A rotor, row by row in Fourier space

(a) A particle on a ring has H = (p − 1/2)² + V on 2π-periodic functions, with p = −i d/dθ and V = −2 cos θ − 2 cos 2θ. Enclose its lowest energy E₀.
(b) As in (a), with V = −4 cos θ − 2 cos 2θ.
(c) As in (a), with V = −6 cos θ − 2 cos 2θ.

Bounds are rounded outwards (lower ones down, upper ones up). Gaps and percentages come from the rounded numbers as printed.

(a) On e^(inθ), H has the diagonal dₙ = (n − 1/2)², with −1 at distance 1 and −1 at distance 2. For weights wₙ > 0, 2|ab| ≤ ta² + b²/t with t = wₘ/wₙ on each link shows that H ≥ E if (dₙ − E)wₙ ≥ Σ|Hₙₘ|wₘ, summed over m ≠ n, in every row. Start from w = 1 and raise the weights to the least integers that work.

For E = −7/3 the weights are 2, 4, 7, 7, 4, 2 at n = −2, …, 3, and by symmetry half the rows suffice:
  n = 1: (31/12)·7 = 217/12 ≥ (7 + 4) + (4 + 2) = 17
  n = 2: (55/12)·4 = 55/3 ≥ (7 + 2) + (7 + 1) = 17
  n = 3: (103/12)·2 = 103/6 ≥ (4 + 1) + (7 + 1) = 13
Further out w = 1, the left side is at least 175/12 and the right at most 8. So E₀ ≥ −7/3 > −2.334.

For E = −33/16 the weights are 3, 7, 13, 13, 7, 3 at n = −2, …, 3, and by symmetry half the rows suffice:
  n = 1: (37/16)·13 = 481/16 ≥ (13 + 7) + (7 + 3) = 30
  n = 2: (69/16)·7 = 483/16 ≥ (13 + 3) + (13 + 1) = 30
  n = 3: (133/16)·3 = 399/16 ≥ (7 + 1) + (13 + 1) = 22
Further out w = 1, the left side is at least 229/16 and the right at most 12. So E₀ ≥ −33/16 > −2.063.

The amplitudes 1, 3, 7, 13, 13, 7, 3, 1 from n = −3 give E₀ ≤ [49/4 + 225/4 + 441/4 + 169/4 + 169/4 + 441/4 + 225/4 + 49/4 − 2(3 + 21 + 91 + 169 + 91 + 21 + 3) − 2(7 + 39 + 91 + 91 + 39 + 7)]/(1 + 9 + 49 + 169 + 169 + 49 + 9 + 1) = −113/57 < −1.982.

So −2.063 ≤ E₀ ≤ −1.982, a gap of 4.1% of the zero-point energy (2.00). Numerically (uncertified) E₀ ≈ −1.9992. On the same scale the lower bounds −2.334 and −2.063 miss it by 17% and 3.2%, and the upper by 0.86%.

(b) On e^(inθ), H has the diagonal dₙ = (n − 1/2)², with −2 at distance 1 and −1 at distance 2.

For E = −4 the weights are 3, 5, 8, 8, 5, 3 at n = −2, …, 3, and by symmetry half the rows suffice:
  n = 1: (17/4)·8 = 34 ≥ 2(8 + 5) + (5 + 3) = 34
  n = 2: (25/4)·5 = 125/4 ≥ 2(8 + 3) + (8 + 1) = 31
  n = 3: (41/4)·3 = 123/4 ≥ 2(5 + 1) + (8 + 1) = 21
Further out w = 1, the left side is at least 65/4 and the right at most 14. So E₀ ≥ −4.

For E = −19/5 the weights are 2, 5, 12, 20, 20, 12, 5, 2 at n = −3, …, 4, and by symmetry half the rows suffice:
  n = 1: (81/20)·20 = 81 ≥ 2(20 + 12) + (12 + 5) = 81
  n = 2: (121/20)·12 = 363/5 ≥ 2(20 + 5) + (20 + 2) = 72
  n = 3: (201/20)·5 = 201/4 ≥ 2(12 + 2) + (20 + 1) = 49
  n = 4: (321/20)·2 = 321/10 ≥ 2(5 + 1) + (12 + 1) = 25
Further out w = 1, the left side is at least 481/20 and the right at most 12. So E₀ ≥ −19/5 = −3.8.

The amplitudes 1, 3, 7, 12, 12, 7, 3, 1 from n = −3 give E₀ ≤ [49/4 + 225/4 + 441/4 + 36 + 36 + 441/4 + 225/4 + 49/4 − 4(3 + 21 + 84 + 144 + 84 + 21 + 3) − 2(7 + 36 + 84 + 84 + 36 + 7)]/(1 + 9 + 49 + 144 + 144 + 49 + 9 + 1) = −3037/812 < −3.740.

So −3.800 ≤ E₀ ≤ −3.740, a gap of 2.7% of the zero-point energy (2.25). Numerically (uncertified) E₀ ≈ −3.7500. On the same scale the lower bounds −4.000 and −3.800 miss it by 11% and 2.2%, and the upper by 0.44%.

(c) On e^(inθ), H has the diagonal dₙ = (n − 1/2)², with −3 at distance 1 and −1 at distance 2.

For E = −6 the weights are 2, 4, 6, 6, 4, 2 at n = −2, …, 3, and by symmetry half the rows suffice:
  n = 1: (25/4)·6 = 75/2 ≥ 3(6 + 4) + (4 + 2) = 36
  n = 2: (33/4)·4 = 33 ≥ 3(6 + 2) + (6 + 1) = 31
  n = 3: (49/4)·2 = 49/2 ≥ 3(4 + 1) + (6 + 1) = 22
Further out w = 1, the left side is at least 73/4 and the right at most 14. So E₀ ≥ −6.

For E = −28/5 the weights are 3, 9, 21, 33, 33, 21, 9, 3 at n = −3, …, 4, and by symmetry half the rows suffice:
  n = 1: (117/20)·33 = 3861/20 ≥ 3(33 + 21) + (21 + 9) = 192
  n = 2: (157/20)·21 = 3297/20 ≥ 3(33 + 9) + (33 + 3) = 162
  n = 3: (237/20)·9 = 2133/20 ≥ 3(21 + 3) + (33 + 1) = 106
  n = 4: (357/20)·3 = 1071/20 ≥ 3(9 + 1) + (21 + 1) = 52
Further out w = 1, the left side is at least 517/20 and the right at most 22. So E₀ ≥ −28/5 = −5.6.

The amplitudes 1, 3, 7, 11, 11, 7, 3, 1 from n = −3 give E₀ ≤ [49/4 + 225/4 + 441/4 + 121/4 + 121/4 + 441/4 + 225/4 + 49/4 − 6(3 + 21 + 77 + 121 + 77 + 21 + 3) − 2(7 + 33 + 77 + 77 + 33 + 7)]/(1 + 9 + 49 + 121 + 121 + 49 + 9 + 1) = −497/90 < −5.522.

So −5.600 ≤ E₀ ≤ −5.522, a gap of 3.2% of the zero-point energy (2.47). Numerically (uncertified) E₀ ≈ −5.5311. On the same scale the lower bounds −6.000 and −5.600 miss it by 19% and 2.8%, and the upper by 0.37%.